Inner projections for two particles on a 4-sphere, with van der Waals repulsion

Two spin-½ fermions on the surface of a 4-sphere in ℝ⁵ have H = −½(∇₁² + ∇₂²) + V, with V = 20/r⁶ along the chord r, for unit radius. E is the second level of symmetry ¹S, whose states are functions of r alone.

Bounds are rounded outwards (lower ones down, upper ones up). Gaps come from the printed numbers.

Write the state as f(r) times the free state with orbital momenta 0 and 0. On f, H = K + V, and means ⟨…⟩ have the weight r³(4 − r²) on [0, 2]. Here Krᵏ = ¼k(k + 6) rᵏ − k(k + 2) rᵏ⁻², so Kr = −3/r + (7/4)r and Kr² = −8 + 4r². Its levels are 0, 4, 10, 18, … ⟨Krᵏ⟩ = 0 and ⟨r⟩ = 48/35 give ⟨r⁻¹⟩ = 4/5, ⟨r²⟩ = 2, ⟨r³⟩ = 64/21, ⟨r⁴⟩ = 24/5, ⟨r⁵⟩ = 256/33, ⟨r⁶⟩ = 64/5, ⟨r⁷⟩ = 3072/143, ⟨r⁸⟩ = 256/7, ⟨r⁹⟩ = 4096/65 and ⟨r¹⁰⟩ = 768/7.

Schwarz's inequality gives V ≥ |g⟩⟨g|/⟨g²/V⟩ for any g. Choosing g = (K − ε)f makes this weaker repulsion solvable: it lifts as many of K's levels above ε as the quadratic form G = ⟨fg⟩ + ⟨g²/V⟩ has negative directions. Try f = 1 − (1/2)r², with Kf = 4 − 2r² and 1/V = r⁶/20:
⟨f²⟩ = ⟨1 − r² + (1/4)r⁴⟩ = 1 − 2 + 6/5 = 1/5
⟨r⁶f²⟩ = ⟨r⁶ − r⁸ + (1/4)r¹⁰⟩ = 64/5 − 256/7 + 192/7 = 128/35.
So G = (32/175)(ε − 4)² − (1/5)(ε − 4), negative from 4.000 to 5.094. Hence E ≥ 5.093.

At ε = 9.99, one of two levels must be lifted:
f = 1 − 1.23r + 0.371r²
g = 3.69/r − 12.958 + 10.1352r − 2.22229r²
⟨fg⟩ ≈ ⟨3.69/r − 17.4967 + 27.44253r − 19.496004r² + 6.4935759r³ − 0.82446959r⁴⟩ ≈ −0.06875
⟨g²/V⟩ ≈ ⟨0.680805r⁴ − 4.781502r⁵ + 12.135377r⁶ − 13.953217r⁷ + 8.0157573r⁸ − 2.2523354r⁹ + 0.24692864r¹⁰⟩ ≈ 0.06511.
G ≈ −0.00364 < 0, so E ≥ 9.99. Bazley's projection on 2, 3, 4, 8 and 16 of K's eigenfunctions gives 8.946, 9.711, 9.983, 10.2678 and 10.2729535.

Building f from the first n of 1, r, r², …, with Rayleigh–Ritz in r², r³, r⁴, …, encloses E. Gaps are relative to V's shift of this level, about 6.27.
n | lower | upper | gap | time
3 | 9.99 | 11.51 | 24% | 20 ms
4 | 9.99 | 10.40 | 6.5% | 20 ms
6 | 10.263 | 10.298 | 0.56% | 30 ms
8 | 10.2700 | 10.2775 | 0.12% | 30 ms
12 | 10.27288 | 10.27302 | 0.0022% | 70 ms
16 | 10.272955 | 10.272966 | 0.00018% | 0.12 s
24 | 10.272959533 | 10.272959553 | 3.2×10⁻⁷% | 0.27 s
So 10.272959533 ≤ E ≤ 10.272959553.